⁸⁸Ru in the p1/2–g9/2 shell model with a surface delta force, spin 2

⁸⁸Ru is modelled as six protons and six neutrons outside an inert ⁷⁶Sr core, in the finite basis of the orbits 1p1/2 and 0g9/2 at ε = 0 and 0.9 MeV. They interact only through the surface delta force −4πA δ(Ω₁₂), with all radial integrals set to 1 and A = 0.2 MeV. Bound E, the lowest of the 2,361 levels with spin I = 2 and either parity.

After allowing for any numerical error, bounds are rounded outwards (lower ones down, upper ones up). Gaps come from the printed numbers.

Diagonal elements of the interaction V, in MeV:
p1/2–p1/2, J = 0, 1: −0.20, −0.20
p1/2–g9/2, J = 4, 5: −0.40, −0.22 (T = 0) and 0, −0.18 (T = 1)
g9/2–g9/2, J = 0…9: −1.00, −0.52, −0.24, −0.22, −0.13, −0.18, −0.07, −0.20, −0.04, −0.36
Between J = 0 pairs in p1/2, g9/2, V ≈ [−0.20, −0.45; −0.45, −1.00].

Average over all determinants of protons (p1/2)² (g9/2)⁴, neutrons (p1/2)² (g9/2)⁴. Pair counts times means of the unrounded V, isospin 0 then 1, are 3·(−0.200) + 3·(−0.200) for p1/2–p1/2, 8·(−0.300) + 24·(−0.100) for p1/2–g9/2 and 8.8·(−0.273) + 19.2·(−0.111) for g9/2–g9/2. With Σε = 7.2, this centroid, taken without regard to spin, is −3.33.

H is the sum over 66 pairs of V + (ε₁ + ε₂)/11, whose lowest eigenvalues, with their (J, T), are at least −1.068 (0⁺, 1), −0.522 (1⁺, 0), −0.319 (4⁻, 0) and −0.200 (9⁺, 0). So E ≥ 66·(−1.068) ≥ −70.49. By Yang's bound one pair state holds at most 12·14/(2·24) = 7/2 pairs, so filling the multiplets gives E ≥ (21/2)·(−1.068) + (21/2)·(−0.522) + (63/2)·(−0.319) + (27/2)·(−0.200) ≥ −29.45.

Minimizing ⟨H⟩ over two-body density matrices that obey necessary conditions gives a lower bound. Coupled to good angular momentum, the matrix has 18 entries, with ⟨I²⟩ = 6 (which fixes the spin only on average). D, Q and G require ⟨O†O⟩ ≥ 0 for O = aa, a†a† and a†a, and T1 and T2 require ⟨O†O + OO†⟩ ≥ 0 for a†a†a† and a†a†a, in blocks labelled by the rank, parity and isospin of O. Where a row's optimum clearly violates a block not yet imposed, one is named.
conditions | blocks, largest size | E ≥ | gap | violated eigenvalue | time
D | 14, 2 | −46.70 | 1331% | G(1⁺, 0): −7.9 | 10 ms
DQ | 28, 2 | −46.02 | 1309% | G(1⁺, 0): −5.0 | 30 ms
DG | 38, 2 | −8.18 | 60% | Q(1⁺, 0): −0.22 | 30 ms
DQG | 52, 2 | −7.96 | 53% | T2(5/2⁺, 1/2): −0.27 | 50 ms
+T1 | 93, 5 | −7.83 | 49% | T2(5/2⁺, 1/2): −0.14 | 90 ms
+T2 | 140, 16 | −7.13 | 25% | – | 0.2 s
From above, diagonalization in the better parity sector (23,927 states, 2 s) gives −6.36. So −7.13 ≤ E ≤ −6.36 MeV, with the lower bound from the +T2 row, whose own certificate isn't printed. Gaps to that upper bound are shares of 3.03 MeV, the trial state's gain below the centroid.

In the trial state, the DQG certificate's squares make up its gap of 1.60 MeV (G 79%, D 20%, Q 1%). Of its 24 G blocks, these matter most. Listed, from unrounded values, are the lowest eigenvalue at the DQ optimum, the MeV lost if the block is dropped, its squares' value in the trial state, and the main transitions in its leading square.
block | eigenvalue | loss | value | transitions
(0⁺, 1) | −1.36 | 4.9 | 0.001 | 79% g9/2→g9/2, 21% p1/2→p1/2
(1⁺, 1) | −2.68 | 1.5 | 0.27 | 76% g9/2→g9/2, 24% p1/2→p1/2
(5⁺, 0) | −2.11 | 0.73 | 0.26 | 100% g9/2→g9/2
(3⁺, 0) | −1.41 | 0.72 | 0.20 | 100% g9/2→g9/2
(5⁻, 0) | −3.37 | 0.55 | 0.15 | 78% g9/2→p1/2, 22% p1/2→g9/2
(7⁺, 0) | −2.22 | 0.50 | 0.32 | 100% g9/2→g9/2
(1⁺, 0) | −5.00 | 0.37 | 0.02 | 78% g9/2→g9/2, 22% p1/2→p1/2
(4⁻, 0) | −3.37 | 0.013 | 0.02 | 86% g9/2→p1/2, 14% p1/2→g9/2

The orbits' occupations (uncertified), and the number of pairs in the fullest J = 0 isotriplet:
optimum | p1/2 | g9/2 | pairs
DQ | 2.00 | 10.00 | 38.27
DQG | 3.32 | 8.68 | 4.18
+T1 | 3.46 | 8.54 | 4.20
+T2 | 3.52 | 8.48 | 3.94
diagonalization | 3.66 | 8.34 | 3.23

With ⟨H⟩ ≤ −6.36 added, the last rung proves that the lowest state has, on average, 2.14 to 4.00 nucleons in p1/2 and 7.99 to 9.86 in g9/2.